Weighted Anderson clusters for the spin-(3/2, ½, ½, 3/2) Heisenberg orthogonal-dimer chain

Each cell n ∈ ℤ has spins aₙ, bₙ, cₙ and dₙ of lengths 3/2, ½, ½ and 3/2 (ħ = 1), and

H = Σₙ [aₙ·bₙ + aₙ·cₙ + bₙ·dₙ + cₙ·dₙ + 0.5 (bₙ·cₙ + dₙ·aₙ₊₁)].

Bound the ground-state energy per cell, e, by sharing each coupling among its copies in a finite cluster, equally and then optimally.

Gaps come from the printed, rounded bounds.

If the translates of K add up to H, then e is at least K's lowest level. All bounds are verified and rounded outwards. On the consecutive sites a₁, b₁, c₁, d₁, a₂ (written a₁…a₂), equal shares give

K = a₁·b₁ + a₁·c₁ + b₁·d₁ + c₁·d₁ + (1/2) (b₁·c₁ + d₁·a₂).

The lowest sectors of K begin at −5.4614 for total spin ½ (8 multiplets), −5.091 for 3/2 (13), −4.315 for 5/2 (12) and −2.979 for 7/2 (8). So e ≥ −5.462.

On a₁…b₂, equal shares give

K = (1/2) (a₁·b₁ + a₂·b₂ + b₁·c₁ + d₁·a₂) + a₁·c₁ + b₁·d₁ + c₁·d₁.

The lowest sectors of K begin at −4.701 for total spin 0 (8 multiplets), −5.4421 for 1 (21), −4.875 for 2 (25) and −3.852 for 3 (20). So e ≥ −5.443.

The lowest multiplet has ⟨a₁·b₁⟩ = −0.87 and ⟨a₂·b₂⟩ = −1.19. To first order, moving part of a positive coupling to a copy with a higher mean raises the level. Optimizing and rounding gives

K = 0.75 a₁·b₁ + 0.25 a₂·b₂ + a₁·c₁ + b₁·d₁ + c₁·d₁ + 0.5 b₁·c₁ + 0.5 d₁·a₂.

The lowest sectors of K begin at −5.046 for total spin 0, −5.389 for 1, −4.887 for 2 and −4.015 for 3. So e ≥ −5.389. This cluster's −5.388 in the table below uses the shares before rounding.

Matrix-product states of bond dimension χ give e ≤ −4.803 (χ = 2), −5.120 (χ = 4), −5.170 (χ = 8), −5.183 (χ = 16) and −5.186 (χ = 32 to 48). For 10 of the 17 clusters tried, picked by their results, the table has the lower bound with equal shares, that level's total spin, and the bound with optimized shares. A gap is the distance to −5.186 as a fraction of |e| ≈ 5.186.

cluster | spins | states | equal shares | total spin | gap | optimized | gap | time
a₁…a₂ | 5 | 256 | −5.462 | ½ | 5.3% | −5.462 | 5.3% | 0.01 s
b₁…c₂ | 6 | 256 | −6.028 | 0 | 16% | −6.028 | 16% | 0.01 s
a₁…b₂ | 6 | 512 | −5.443 | 1 | 5.0% | −5.388 | 3.9% | 0.03 s
c₁…d₂ | 6 | 512 | −5.443 | 1 | 5.0% | −5.388 | 3.9% | 0.03 s
d₁…a₃ | 6 | 1024 | −5.313 | 1 | 2.4% | −5.313 | 2.4% | 0.02 s
a₁…c₂ | 7 | 1024 | −5.380 | 3/2 | 3.7% | −5.313 | 2.4% | 0.04 s
a₁…d₂ | 8 | 4096 | −5.368 | 0 | 3.5% | −5.313 | 2.4% | 0.1 s
a₁…a₃ | 9 | 16384 | −5.281 | 3/2 | 1.8% | −5.248 | 1.2% | 0.3 s
d₁…d₃ | 9 | 16384 | −5.281 | 3/2 | 1.8% | −5.248 | 1.2% | 0.3 s
b₁…c₃ | 10 | 16384 | −5.502 | 1 | 6.1% | −5.271 | 1.6% | 0.3 s

So −5.248 ≤ e ≤ −5.186. The lower bound comes from the row d₁…d₃, whose shares are listed below. The cluster b₁…c₂, which cuts a₁·b₁, a₁·c₁ on the left and b₂·d₂, c₂·d₂ on the right, leaves an optimized gap of 0.842, which is 6.6 times the 0.127 of d₁…a₃, which cuts b₁·d₁, c₁·d₁ on the left and a₃·b₃, a₃·c₃ on the right. On a₁…c₂ optimizing gains 0.067. With the rest kept equal, reweighting aₙ·bₙ and aₙ·cₙ alone recovers over 99.9% of the unrounded gain; bₙ·cₙ alone, under 0.1%.

On d₁…d₃, the rounded shares below, listed from left to right, prove e ≥ −5.248. At the optimum, some state of the lowest level gives all copies of a term one mean. The means are uncertified.

term | copies' means at equal shares | new shares | common mean at the optimum | trial state
aₙ·bₙ | −0.95, −0.94 | 0.55, 0.45 | −0.965 | −0.966
aₙ·cₙ | −0.95, −0.94 | 0.55, 0.45 | −0.965 | −0.966
bₙ·dₙ | −0.98, −1.03 | 0.7, 0.3 | −0.984 | −0.966
cₙ·dₙ | −0.98, −1.03 | 0.7, 0.3 | −0.983 | −0.966
bₙ·cₙ | 0.25, 0.25 | 0.25, 0.25 | 0.250 | 0.250
dₙ·aₙ₊₁ | −3.18, −2.86 | 0.12, 0.38 | −2.951 | −2.897

With coupling J on bₙ·cₙ and dₙ·aₙ₊₁, the cluster a₁…b₂ has these rounded best shares. The upper bounds use χ ≤ 16.

J | equal-share bound | shares of aₙ·bₙ | e ≥ | e ≤
0.25 | −4.768 | 0.9, 0.1 | −4.676 | −4.546
0.75 | −6.155 | 0.75, 0.25 | −6.125 | −5.862
1 | −6.891 | 0.65, 0.35 | −6.874 | −6.565
1.5 | −8.417 | 0.55, 0.45 | −8.414 | −8.015